Two qubits with YY coupling, and one mode with anisotropic coupling

With Pauli matrices X, Y, Z and an untruncated oscillator a, in units of a's quantum,
H = Z₁ + Z₂ + 0.5Y₁Y₂ + a†a + [(0.6(X₁ + X₂) − 0.3i(Y₁ + Y₂))a† + h.c.].
Bound the ground energy E from below, by sums of squares and by constraints on the ground state's moments.

Bounds are rounded outwards (lower ones down, upper ones up). Gaps and percentages come from the printed numbers, unless stated otherwise.

H is real and commutes with Z₁Z₂(−1)^(a†a) and the relabelling (2 → 1, 1 → 2). A Ritz state with up to 10 quanta gives E ≤ −2.279643, which is S ≈ 0.218 below the uncoupled level at −2.062. Dropping the square A†A with A = 0.6(X₁ + X₂) − 0.3i(Y₁ + Y₂) + a leaves −0.9 + 0.64(Z₁ + Z₂) − 0.72X₁X₂ + 0.32Y₁Y₂, so E ≥ −2.5493, a gap of 1.2 S.

Any other squares A†A may be dropped too, if what remains acts on the qubits alone. Letting A combine a, a† and qubit operators of the same symmetry gives −2.3170, closing 86% of that gap. Further terms in A, the best pair first, with the runners-up in brackets:
Z₁Z₂a and Z₁Z₂a†: −2.2913, 96% closed (in their place, the pair with Y₁Y₂a would reach about −2.2923 and that with X₁X₂a −2.2926).

Pruned and rounded, such a certificate is H = R + Σ Qᵢⱼvᵢ†vⱼ, with Q positive semidefinite and given by its lower triangle:
v = (X₁ + X₂, X₁Z₂ + Z₁X₂, i(Y₁Z₂ + Z₁Y₂), a, a†, Z₁Z₂a, Z₁Z₂a†),
Q = [0.019; −0.049, 0.154; 0.076, −0.239, 0.375; 0.004, 0.034, −0.052, 0.113; 0.007, −0.034, 0.049, −0.043, 0.024; 0.109, −0.336, 0.537, −0.023, 0.041, 0.838; 0.008, −0.036, 0.052, −0.041, 0.023, 0.043, 0.025].
Expanding reproduces H's terms with oscillators, here up to adjoints and relabelling:
X₁a: 0.004 + 0.007 + 0.537 + 0.052 = 0.6
iY₁a: 0.336 − 0.036 = 0.3
a†a: 0.113 + 0.024 + 0.838 + 0.025 = 1
X₁Z₂a: 0.034 − 0.034 = 0
iY₁Z₂a: −0.109 + 0.008 + 0.052 + 0.049 = 0
a²: −0.043 + 0.043 = 0
Z₁Z₂a²: −0.041 + 0.041 = 0
Z₁Z₂a†a: −2·0.023 + 2·0.023 = 0
What remains is R = −1.145 + 0.62(Z₁ + Z₂) − 0.788X₁X₂ − 0.112Y₁Y₂ + 0.258Z₁Z₂, whose lowest eigenvalue gives E ≥ −2.303. This short version closes 91% of the first gap.

Allowing every A that is linear in the oscillator is the same as minimizing ⟨H⟩ over moments of degree 2 with all ⟨A†A⟩ ≥ 0, and gives −2.2908. An eigenstate also has ⟨[H, O]⟩ = 0, which that optimum violates. Of the most violated cases, these four gain most, with shares from unrounded bounds:
[H, X₁Z₂a] = −0.6Z₂ + 0.3(X₁X₂ − Z₁Z₂) − 0.6iX₁Y₂ − X₁Z₂a + 2iY₁Z₂a − 0.6(X₁X₂a² − X₁X₂a†a − Z₁Z₂a² + Z₁Z₂a†a) − 1.2i(X₁Y₂a² + X₁Y₂a†a) has the mean −0.040. Imposed alone, it closes 22% of what is left.
[H, X₁a] = −0.6 − 0.3Z₁ − 0.6X₁X₂ + 0.3iX₁Y₂ − X₁a + 2iY₁a − iZ₁Y₂a + 0.6(Z₁a² − Z₁a†a) has the mean 0.019. Imposed alone, it closes 3.7% of what is left.
[H, iY₁a] = −0.3 − 0.6Z₁ − 0.6iY₁X₂ − 0.3Y₁Y₂ + 2X₁a − iY₁a − 1.2(Z₁a² + Z₁a†a) has the mean 0.040. Imposed alone, it closes 2.9% of what is left.
[H, iY₁Z₂a] = −0.3Z₂ + 0.3iY₁X₂ + 0.6(Y₁Y₂ − Z₁Z₂) − X₂a + 2X₁Z₂a − iY₁Z₂a − 0.6i(Y₁X₂a² − Y₁X₂a†a) + 1.2(Y₁Y₂a² + Y₁Y₂a†a − Z₁Z₂a² − Z₁Z₂a†a) has the mean −0.019. Imposed alone, it closes under 1% of what is left.
A ground state has ⟨O†[H, O]⟩ ≥ 0 as well, since O cannot lower its energy. One case limits the fourth moment:
O = a²: ⟨1.2(X₁a†²a + X₂a†²a) − 0.6i(Y₁a†²a + Y₂a†²a) + 2a†²a²⟩ ≤ 0.

In the table O runs over the products whose commutator fits the degree, and ⟨Oᵢ†[H, Oⱼ]⟩ is a positive matrix. A row keeps the bound from a subset of its constraints if that came out higher.
constraints | moments | lower bound | gap/S | time
degree 2: squares | 19 | −2.2908 | 0.051 | 10 ms
and [H, O] | 19 | −2.2812 | 0.0071 | 20 ms
and O†[H, O] | 19 | −2.2812 | 0.0071 | 30 ms
degree 4: squares alone | 44 | −2.2908 | 0.051 | 40 ms
and O†[H, O] for O = a² | 44 | −2.28008 | 0.0020 | 30 ms
and [H, O] | 44 | −2.279726 | 3.8e-4 | 30 ms
and O†[H, O] | 44 | −2.279726* | 3.8e-4 | 0.1 s
*Proved, but the solver was too inaccurate to tell whether these constraints give more.
Squares of degree 4 alone gain nothing, as their quartic terms cannot cancel. The solver's residuals are bounded with the ground state's ‖aᵏψ‖ ≤ 1.8ᵏ, which follows from taking those powers for O. Maximizing ⟨H⟩ under the last row's constraints gives E ≤ −2.279572 with no trial state.

With ⟨H⟩ held below the Ritz bound, the sixth row encloses these moments of the equal mixture of ground states:
moment | first row's optimum (uncertified) | proved
⟨Z₁⟩ | −0.758 | [−0.782, −0.780]
⟨Y₁Y₂⟩ | −0.287 | [−0.2795, −0.2788]
⟨X₁a⟩ | −0.508 | [−0.459, −0.456]
⟨iY₁a⟩ | 0.099 | [0.1034, 0.1039]
⟨a²⟩ | 0.669 | [0.609, 0.613]
⟨a†a⟩ | 0.468 | [0.394, 0.398]